Exactly solvable pieces for the spin-2 Heisenberg model on the bilayer triangular lattice, J = (1, 1/2)

Spins 2 sit on the infinite bilayer triangular lattice. Its 2D cell has two sites (A1, A2), and A1(1,0) is A1 shifted by (1,0) cells. Each cell's seven bonds form two symmetry classes:
class 1, J₁ = 1: A1–A1(1,0), A1–A1(0,1), A1–A1(1,−1), A2–A2(1,0), A2–A2(0,1), A2–A2(1,−1) (in a layer, making separate nets)
class 2, J₂ = 1/2: A1–A2 (rungs, making dimers)
H = Σ J Sᵢ·Sⱼ counts each bond once, with ħ = 1. Bound the ground-state energy per site, e.

Decimal bounds are rounded outwards (lower ones down, upper ones up). Gaps and percentages come from the printed numbers.

Let cₖ be the mean of ⟨S·S⟩ over class k. The classes have 3 and 1/2 bonds per site, so e = 3c₁ + (1/4)c₂. An operator inequality on a small piece, averaged over its symmetry copies, constrains c₁ and c₂ in any state. Minimizing e under such constraints gives a lower bound. A piece's sites are numbered as listed, and a sum of spins shares its letter with its quantum number.

Single bonds allow −6 ≤ c₁, c₂ ≤ 4, so e ≥ −39/2, with the optimum c = (−6, −6).

Stars.
(a) On the six-arm star {A1, A1(1,0), A1(−1,0), A1(0,1), A1(0,−1), A1(1,−1), A1(−1,1)}, K = S₂+…+S₇ and T = S₁+K give S₁·K = (1/2)T(T+1) − (1/2)K(K+1) − 3, with minimum −26 at (K, T) = (12, 10) (next −24 at (11, 9), then −22 at (10, 8)). Its six bonds of class 1 give 6c₁ ≥ −26, which the last optimum's −36 violates.
(b) On the seven-arm star {A1, A2, A1(1,0), A1(−1,0), A1(0,1), A1(0,−1), A1(1,−1), A1(−1,1)}, K = S₂+…+S₈ and T = S₁+K give S₁·K = (1/2)T(T+1) − (1/2)K(K+1) − 3, with minimum −30 at (K, T) = (14, 12) (next −28 at (13, 11), then −26 at (12, 10)). Its bonds 1–3, 1–4, 1–5, 1–6, 1–7, 1–8 (class 1) and 1–2 (class 2) give 6c₁ + c₂ ≥ −30, which the last optimum's −42 violates.
By (a) and (b), e = (1/4)(6c₁) + (1/4)(6c₁ + c₂) ≥ −13/2 − 15/2 = −14, now at c = (−13/3, −4).

Simplices.
(c) On the triangle {A1, A1(1,0), A1(0,1)}, T = S₁+S₂+S₃ gives S₁·S₂ + S₁·S₃ + S₂·S₃ = (1/2)T(T+1) − 9, with minimum −9 at T = 0 (next −8 at 1, then −6 at 2). Its three bonds of class 1 give 3c₁ ≥ −9, which the last optimum's −13 violates.
By c₂ ≥ −6 and (c), e = (1/4)c₂ + (3c₁) ≥ −3/2 − 9 = −21/2, now at c = (−3, −6).

Complete multipartite pieces gain nothing, as c = (−3, −6) still satisfies both inequalities kept for these pieces: 4c₁ ≥ −20, from equal weights on the square {A1, A1(1,0), A1(0,1), A1(1,−1)} (opposite corners first); and 2c₁ + 2c₂ ≥ −20, from equal weights on the square {A1, A2(1,0), A2, A1(1,0)} (opposite corners first).

Pieces with weighted inner bonds.
(d) On the three-triangle windmill {A1, A1(1,0), A1(0,1), A1(−1,0), A1(−1,1), A1(0,−1), A1(1,−1)}, K = S₂+S₃, L = S₄+S₅, M = S₆+S₇, N = K+L+M and T = S₁+N give 3S₁·N + 2S₆·S₇ + 2S₄·S₅ + 2S₂·S₃ = (3/2)T(T+1) − (3/2)N(N+1) + M(M+1) + L(L+1) + K(K+1) − 45, with minimum −60 at (K, L, M, N, T) = (2, 2, 2, 6, 4), (2, 2, 3, 7, 5), (2, 3, 3, 8, 6) and (3, 3, 3, 9, 7) (next −58), up to swapping like groups of sites. Its nine bonds of class 1, counted with their weights, give 24c₁ ≥ −60, which the last optimum's −72 violates.
(e) On the 8-site piece {A1, A2, A1(1,0), A1(0,1), A1(−1,0), A1(−1,1), A1(0,−1), A1(1,−1)}, K = S₃+S₄, L = S₅+S₆, M = S₇+S₈, N = S₂+K+L+M and T = S₁+N give 3S₁·N + 2S₇·S₈ + 2S₅·S₆ + 2S₃·S₄ = (3/2)T(T+1) − (3/2)N(N+1) + M(M+1) + L(L+1) + K(K+1) − 45, with minimum −72 at (K, L, M, N, T) = (2, 2, 2, 8, 6), (2, 2, 3, 9, 7), (2, 3, 3, 10, 8) and (3, 3, 3, 11, 9) (next −70), up to swapping like groups of sites. Its bonds 1–3, 1–4, 1–5, 1–6, 1–7, 1–8, 3–4, 5–6, 7–8 (class 1) and 1–2 (class 2), counted with their weights, give 24c₁ + 3c₂ ≥ −72, which the last optimum's −90 violates.
By (d) and (e), e = (1/24)(24c₁) + (1/12)(24c₁ + 3c₂) ≥ −5/2 − 6 = −17/2, now at c = (−5/2, −4).

Trial states give upper bounds.
Point the spins in a plane, with A1 at 0°, A2 at 180°, and turn them by 120° and 240° per cell along the two axes. Then c₁ = 4cos 120° and c₂ = 4cos 180°, so e ≤ −7.
Put A2 down and A1 up, reversing with each step along the second axis. Then 4 of 6 and 1 of 1 bonds are antiparallel, so c = (−4/3, −4) and e ≤ −5.
On each antiparallel bond, with i up and j down, now apply exp(−2iθ SˣᵢSʸⱼ), and write s = sin θ, u = cos θ. These gates commute, and a partner of spin S shortens a site's mean spin by u^(2S). Summing 2S over a site's partners gives m = 20. With g = uᵐ⁻¹, a gated bond's ⟨S·S⟩ is multiplied by gᵢgⱼ + s(gᵢ + gⱼ), and any other's by u^(2S) for each partner that its ends don't share:
  c₁ = (4/3)u²⁴ − (8/3)u³⁸ − (16/3)su¹⁹
  c₂ = −4u³⁸ − 8su¹⁹
At s = 0.07, c ≈ (−1.52835, −4.17804) and e ≤ −5.6295.

Each row keeps the pieces above it, except in the last column. Gaps run from the exact fractions above to the −7 of the coplanar state, relative to its magnitude.
pieces added | inequalities kept for these pieces (the strongest for each left side) | e ≥ | gap | e ≥ from these and single bonds
single bonds | 4 | −19.5000 | 179% | −19.5000
stars | 5 | −14.0000 | 100% | −14.0000
simplices | 1 | −10.5000 | 50% | −10.5000
complete multipartite pieces | 2 | −10.5000 | 50% | −16.2500
pieces with weighted inner bonds | 27 | −8.5000 | 21% | −8.5000
The last column also rests on:
  for complete multipartite pieces, e = (11/16)(4c₁) + (1/8)(2c₁ + 2c₂) ≥ −55/4 − 5/2 = −65/4
Of the inequalities kept in all rows together, 28 aren't printed above, as no bound in the table needs them.

So −8.5000 ≤ e ≤ −7.0000. The coplanar state, with c = (−2, −4), leaves slack 12 in (d) and 12 in (e). Multiplied by 1/24 and 1/12, that is 33% and 67% of the gap of 3/2. With e ≤ −7, single bonds and the lettered inequalities force −2.500 ≤ c₁ ≤ −1.833; c₂ ≤ 2.000.

Varying J₂ alone needs no new inequality. The bound is then a broken line:
J₂ | optimal c | e ≥
0 to 3/4 | (−5/2, −4) | −15/2 − 2J₂
3/4 to 2 | (−9/4, −6) | −27/4 − 3J₂